A Landau-level droplet of nine bosons at L = 17 with Gaussian repulsion: bounds from smaller clusters

Nine bosons in the plane are restricted to one Landau level, with orbitals of angular momentum 0, 1, 2, … and total angular momentum L = 17, which leaves 252 states. A pair of relative angular momentum m (even) has the energy V_m = (9/10)^m, as for a Gaussian potential in the lowest level. Bound the least interaction energy E.

Bounds are rounded outwards (lower ones down, upper ones up), the certificate's constant down, and the first term of each S(x) up. Gaps come from the printed numbers.

The energy is Σ V_m n_m, where n_m ≥ 0 is the mean number of pairs with that m, so conditions on the n_m bound it from below. The m of the 36 pairs sum to 9/2 times the part of L that isn't in the centre of mass, so Σ m n_m ≤ 9·17/2 = 76.5, a mean m ≤ 17/8. The optimum, on the convex hull of V_m, is n₂ = 33.75 and n₄ = 2.25, with V₂ = 0.81 and V₄ = 0.6561, so E ≥ 33.75·0.81 + 2.25·0.6561 → 28.813.

The guiding-centre structure factor at wave number √x is a mean square. Averaged over directions, that says S(x) = 4.5 exp(x/2) + Σ n_m L_m(x) ≥ 0, with Laguerre's L_m. With the first term rounded up, that optimum has S(1.5) ≈ 9.53 + 33.75·(−0.875) + 2.25·(−0.289) ≈ −20.7. Imposing it at 19 points up to x = 5 gives 29.131, at n₀ ≈ 8.81, n₂ ≈ 16.14 and n₄ ≈ 11.06 (rounded afterwards). The rounded certificate is V_m ≥ 0.97901 − 0.078 m + 0.02 L_m(1.2) for m = 0, 2, …, 16, so E ≥ 36·0.97901 − 0.078·76.5 − 0.02·8.2 ≥ 29.113. The unrounded certificate, which isn't printed, proves the stronger 29.131.

Clusters give another bound. Let e_k(M) be the least energy of k particles with angular momentum M. Any k of the nine have the same energy per pair as the whole, and a mean internal M ≤ 17(k − 1)/8, so the lower convex hull of e_k over all M ≤ 17 bounds that energy. Only M near the mean are listed, but the hull also takes in the others, bounded by diagonalization or by the hull for k − 1.
k = 3, mean M ≤ 17/4: for M = 0 to 9, e₃ ≥ 3, 3, 2.715, 2.5725, 2.4706, 2.3484, 2.2052, 2.1562, 2.0283, 1.8906. The one internal state at M = 3 has (3 V₀ + 9 V₂)/4. The hull rests on M = 3 and 6, so E ≥ (36/3)·[(7/12)·2.5725 + (5/12)·2.2052] ≥ 29.033.
k = 4, mean M ≤ 51/8: for M = 2 to 11, e₄ ≥ 5.62, 5.43, 5.24, 5.1221, 4.9162, 4.7583, 4.5919, 4.4695, 4.3241, 4.1853. The hull rests on M = 4 and 8, so E ≥ (36/6)·[(13/32)·5.24 + (19/32)·4.5919] ≥ 29.131.
k = 5, mean M ≤ 17/2: for M = 4 to 13, e₅ ≥ 9.05, 8.8125, 8.6293, 8.422, 8.1974, 8.011, 7.7983, 7.645, 7.4591, 7.2719. The hull rests on M = 8 and 10, so E ≥ (36/10)·[(3/4)·8.1974 + (1/4)·7.7983] ≥ 29.151.
k = 6, mean M ≤ 85/8: for M = 6 to 15, e₆ ≥ 13.29, 13.0924, 12.8107, 12.5566, 12.3121, 12.0856, 11.8278, 11.6659, 11.431, 11.1927. The hull rests on M = 10 and 12, so E ≥ (36/15)·[(11/16)·12.3121 + (5/16)·11.8278] ≥ 29.185.
k = 7, mean M ≤ 51/4: for M = 8 to 17, e₇ ≥ 18.4274, 18.121, 17.8143, 17.5415, 17.2448, 16.9805, 16.6819, 16.4747, 16.2161, 15.947. The hull rests on M = 12 and 14, so E ≥ (36/21)·[(5/8)·17.2448 + (3/8)·16.6819] ≥ 29.200.
k = 8, mean M ≤ 119/8: for M = 10 to 17, e₈ ≥ 24.329, 23.9808, 23.6605, 23.3416, 23.0015, 22.7015, 22.3592, 22.1305. The hull rests on M = 14 and 16, so E ≥ (36/28)·[(9/16)·23.0015 + (7/16)·22.3592] ≥ 29.212.

From above, the best single configuration, in the orbitals 0² 2⁶ 5¹ (exponents are occupations), has n₀, n₂, …, n₁₄ ≈ 14.72, 11.09, 7.66, 2.53, 0, 0, 0, 0 and, from all its unrounded n_m, E ≤ 30.074. Diagonalization gives 11.66, 10.80, 13.18, 0.35, 0.01, 0.0002, 4×10⁻⁷, 0.00 and E ≤ 29.246.
bound | largest matrix | E ≥ | gap/29.246 | time
pairs | 1 | 28.813 | 1.5% | –
pairs and S(x) | 1 | 29.131 | 0.39% | 3 ms
k = 3 | 12 | 29.033 | 0.73% | 10 ms
k = 4 | 27 | 29.131 | 0.39% | 10 ms
k = 5 | 57 | 29.151 | 0.32% | 20 ms
k = 6 | 110 | 29.185 | 0.21% | 20 ms
k = 7 | 201 | 29.200 | 0.16% | 40 ms
k = 8 | 230 | 29.212 | 0.12% | 40 ms

For L = 14 to 19, the best of these methods, rerun at each L, put E in [30.307, 30.321], [29.940, 29.963], [29.573, 29.583], [29.212, 29.246], [28.850, 28.861], [28.521, 28.612]. So it falls strictly on reaching L = 15, 16, 17, 18 and 19, where the lowest state can't be a centre-of-mass excitation.